Weighted Anderson clusters for the spin-(1, ½) Heisenberg ladder with unequal diagonals

Each cell n ∈ ℤ has spins aₙ and bₙ of lengths 1 and ½ (ħ = 1), and

H = Σₙ [−aₙ·aₙ₊₁ − bₙ·bₙ₊₁ + 2 aₙ·bₙ + 0.75 aₙ·bₙ₊₁ + bₙ·aₙ₊₁].

Bound the ground-state energy per cell, e, by sharing each coupling among its copies in a finite cluster, equally and then optimally.

Gaps and percentage ranges come from the printed, rounded bounds, and the ranges are rounded outwards (lower ends down, upper ends up).

If the translates of K add up to H, then e is at least K's lowest level. All bounds are verified and rounded outwards. On the consecutive sites a₁, b₁, a₂, b₂ (written a₁…b₂), equal shares give

K = −a₁·a₂ − b₁·b₂ + a₁·b₁ + a₂·b₂ + (3/4) a₁·b₂ + b₁·a₂.

For total spin 1, with a₁ + b₁ and a₁ + b₁ + a₂ of lengths (½, ½), (3/2, ½), (½, 3/2) or (3/2, 3/2), the matrix is [[8/9, 17√2/36, −√2/9, −7√10/36], [17√2/36, 89/72, 7/36, 5√5/18], [−√2/9, 7/36, −29/9, 31√5/36], [−7√10/36, 5√5/18, 31√5/36, 25/72]]. The sectors of K begin at (13 − √969)/16 ≈ −1.133 for total spin 0 (2 multiplets), −4.0665 for 1 (4), −2.202 for 2 (3) and 0.625 for 3 (1). The lowest is a root of 64λ⁴ + 48λ³ − 711λ² + 658λ + 160. So e ≥ −4.067.

On a₁…a₃, equal shares give

K = −(1/2) (a₁·a₂ + a₂·a₃) − b₁·b₂ + a₁·b₁ + a₂·b₂ + (3/4) a₁·b₂ + (1/2) (b₁·a₂ + b₂·a₃).

The sectors of K begin at −2.259 for total spin 0 (4 multiplets), −2.977 for 1 (9), −3.8763 for 2 (8), −2.065 for 3 (4) and 0.625 for 4 (1). So e ≥ −3.877.

The lowest multiplet has ⟨a₁·a₂⟩ = 0.981 and ⟨a₂·a₃⟩ = 0.964; ⟨a₁·b₁⟩ = −0.84 and ⟨a₂·b₂⟩ = −0.73; ⟨b₁·a₂⟩ = −0.62 and ⟨b₂·a₃⟩ = −0.55. To first order, moving part of a positive coupling to a copy with a higher mean, or of a negative coupling to a copy with a lower mean, raises the level, though the joint optimum need not follow this for every copy. Optimizing and rounding gives

K = −1.39 a₁·a₂ + 0.39 a₂·a₃ − b₁·b₂ + 0.26 a₁·b₁ + 1.74 a₂·b₂ + 0.75 a₁·b₂ − 0.19 b₁·a₂ + 1.19 b₂·a₃.

The sectors of K begin at −3.633 for total spin 0, −3.814 for 1, −3.813 for 2, −3.339 for 3 and 0.625 for 4. So e ≥ −3.814.

Matrix-product states of bond dimension χ give e ≤ −3.566 (χ = 2), −3.702 (χ = 4) and −3.713 (χ = 8 to 48). For 9 of the 14 clusters tried, picked by their results, the table has the lower bound with equal shares, that level's total spin, and the bound with optimized shares. A gap is the distance to −3.713 as a fraction of |e| ≈ 3.713.

cluster | spins | states | equal shares | total spin | gap | optimized | gap | time
a₁…b₂ | 4 | 36 | −4.067 | 1 | 9.5% | −4.065 | 9.5% | 0.01 s
a₁…a₃ | 5 | 108 | −3.877 | 2 | 4.4% | −3.814 | 2.7% | 0.05 s
a₁…b₃ | 6 | 216 | −3.884 | 3/2 | 4.6% | −3.814 | 2.7% | 0.1 s
a₁…a₄ | 7 | 648 | −3.810 | 5/2 | 2.6% | −3.766 | 1.4% | 0.3 s
a₁…b₄ | 8 | 1296 | −3.829 | 2 | 3.1% | −3.759 | 1.2% | 0.5 s
b₁…b₅ | 9 | 2592 | −3.863 | 3/2 | 4.0% | −3.759 | 1.2% | 3 s
a₁…a₅ | 9 | 3888 | −3.783 | 3 | 1.9% | −3.749 | 0.97% | 3 s
a₁…b₅ | 10 | 7776 | −3.802 | 5/2 | 2.4% | −3.743 | 0.81% | 6 s
b₁…b₆ | 11 | 15552 | −3.830 | 2 | 3.2% | −3.743 | 0.81% | 19 s

So −3.743 ≤ e ≤ −3.713. The lower bound comes from the row a₁…b₅, by a separate certificate that is not printed. Optimized, a₁…a₄ already beats the −3.783 of nine spins with equal shares. On a₁…b₄ optimizing gains 0.070. With the rest kept equal, reweighting aₙ·aₙ₊₁ and bₙ·bₙ₊₁ alone recovers 5% of the unrounded gain; aₙ·bₙ alone, 31%; aₙ·bₙ₊₁ alone, 3%; bₙ·aₙ₊₁ alone, 2% (separate gains need not add up).

On a₁…b₅, the rounded shares below, listed from left to right, prove e ≥ −3.744. This cluster's −3.743 in the table above uses the shares before rounding. At the optimum, some state of the lowest level gives all copies of a term one mean. The means are uncertified.

term | copies' means at equal shares | new shares | common mean at the optimum | trial state
aₙ·aₙ₊₁ | 0.97, 0.95, 0.95, 0.96 | 0.06, −0.13, −0.09, −0.84 | 0.957 | 0.943
bₙ·bₙ₊₁ | 0.23, 0.23, 0.23, 0.23 | 0.36, −1.54, 0.01, 0.17 | 0.226 | 0.223
aₙ·bₙ | −0.83, −0.74, −0.75, −0.74, −0.86 | 0.05, 0.61, 0.86, 0.35, 0.13 | −0.776 | −0.780
aₙ·bₙ₊₁ | −0.60, −0.56, −0.55, −0.59 | 0.42, 0.28, 0.11, −0.06 | −0.562 | −0.542
bₙ·aₙ₊₁ | −0.62, −0.59, −0.60, −0.64 | 0.1, 0.22, 0.68, 0 | −0.585 | −0.580

The classical energy is −3.125, so fluctuations deepen it by 18.8 to 19.8%. Linear spin-wave theory gives −3.6596, above [−3.743, −3.713].

With coupling J on bₙ·aₙ₊₁, the cluster a₁…a₃ has these rounded best shares. The upper bounds use χ ≤ 16.

J | equal-share bound | shares of aₙ·aₙ₊₁ | aₙ·bₙ | bₙ·aₙ₊₁ | e ≥ | e ≤
0.25 | −3.476 | −1.25, 0.25 | 0.25, 1.75 | −0.5, 0.75 | −3.394 | −3.314
0.5 | −3.600 | −1.3, 0.3 | 0.3, 1.7 | −0.4, 0.9 | −3.526 | −3.439
1.5 | −4.185 | −1.48, 0.48 | 0.18, 1.82 | 0, 1.5 | −4.138 | −4.018
2 | −4.520 | −0.5, −0.5 | 0.5, 1.5 | 0.5, 1.5 | −4.489 | −4.349